Stark shift of 4-ethylpyridine at 2 kV/cm

Treat 4-ethylpyridine (SMILES CCc1ccncc1), with the dihedral C–C–C–C near 90°, as a rigid rotor with principal axes a, b and c, ignoring nuclear spin and any torsion or inversion (whose tunnelling can average away a component of a real dipole). Its calculated dipole (B3LYP/def2-SVPD) is 2.79 D along the a axis and 0.45 D along the c axis. With no angular momentum about the field, a state is a function of the field's direction n = (x, y, z) in the frame (a, b, c). In GHz, with its rounded rotational constants, a coupling of 0.5034 per D·kV/cm and L = −i n×∇ on the unit sphere,

H = 4.74 L_x² + 1.45 L_y² + 1.22 L_z² − 2.81x − 0.45z.

Bound its lowest eigenvalue E, and how well 2 kV/cm orients the dipole. All claims are about this model, not about experiment.

Bounds, including derived ones and any figure marked "at least", are rounded outwards (lower ones down, upper ones up), and the field term's minimum is rounded down. Gaps and percentages come from the printed bounds.

The field term alone gives E ≥ −2.84581. To use the kinetic energy, take Barta's bound E ≥ min Hψ/ψ with ψ = exp(k·n). The linear part of this local energy is (2.67k_x − 2.81)x + (6.19k_z − 0.45)z, when k_y = 0, and the rest is −4.74(n×k)_x² − 1.45(n×k)_y² − 1.22(n×k)_z². Cancelling the linear part, with k ≈ (1.05, 0, 0.0727), proves E ≥ −1.614. The better choice k = (0.73, 0, 0.061) has

Hψ/ψ ≈ −0.8609x − 0.0724z − 0.0054x² + 0.1291xz − 0.6678y² − 0.7727z².

Add 0.779(x² + y² + z² − 1), which is zero, and complete the squares:

0.7736(x + 0.08346z − 0.5564)² + 0.1112y² + 0.0009058(z − 0.3066)² − 1.0186.

Done in exact fractions, this gives E ≥ −1.019.

From above, k = (0.87, 0, 0.07) has |⟨n⟩| = coth 2|k| − 1/(2|k|) = 0.489979, with |k| = 0.872812, and energy (0.489979/0.872812)(1.335·0.87² + 3.095·0.07² − 2.81·0.87 − 0.45·0.07). Hence E ≤ −0.8143.

For a convergent ladder, keep the spherical harmonics up to J, and within the rest replace the field term by its minimum, about −2.84581. That lowers H and leaves only shell J + 1 coupled; higher shells lie above 1.22(J + 2)(J + 3) − 2.84581. At J = 0 the coupled levels solve E = −2.81²/[3(−0.176 − E)] − 0.45²/[3(3.344 − E)], the rest of shell 1 lies at 3.114, and the bound is the least of all these.

J | lower | Ritz (upper) | gap/|E| | time
0 | −1.8 | 0 | 219% | 4 ms
1 | −0.844 | −0.773 | 8.6% | 5 ms
2 | −0.82097 | −0.82015 | 0.10% | 5 ms
3 | −0.8208273 | −0.8208239 | 0.00041% | 5 ms
4 | −0.82082693 | −0.82082692 | 1.2×10⁻⁶% | 6 ms

So the exponentials miss E by 24% from below and 0.80% from above, and the ladder passes them at J = 1 and J = 2. Second-order perturbation theory, −(2.81²/2.67 + 0.45²/6.19)/3 = −0.997, is too low by at least 0.17. Harmonic libration about the field, with quanta 2.728 and 2.873, gives half their sum less 2.84581, or −0.0453, too high by at least 0.77. Taken alone, the dipole along a gives [−0.81233, −0.81232] and the dipole along c gives [−0.010892, −0.010891]; their sum is too low by at least 0.0023.

E is concave in the field, and its slope against the relative field is −√(2.81² + 0.45²)⟨cos⟩, for the angle between dipole and field. At 1.98 and 2.02 kV/cm it is at least −0.806827 and −0.834901, against at most −0.820826 midway. So (−0.806827 + 0.820826)/0.01 ≤ √(2.81² + 0.45²)⟨cos⟩ ≤ (−0.820826 + 0.834901)/0.01, and for 4-ethylpyridine ⟨cos⟩ lies in [0.4919, 0.4946]. The last Ritz state has ⟨n⟩ = (0.494, 0, 0.038), uncertified, for a dipole along (0.987, 0, 0.158). The next eigenvalue of this H, 2.67 above E without a field, lies in [3.073253, 3.073254] by the last row's matrices, which is 3.89407 to 3.89409 above it.

Gaps and ratios use the printed bounds unless stated. Intermediate decimals and uncertified values are each rounded from full precision, but the libration estimate uses the printed ones. The comparisons with E use the table's best bounds, which are tighter than the worked exponentials'.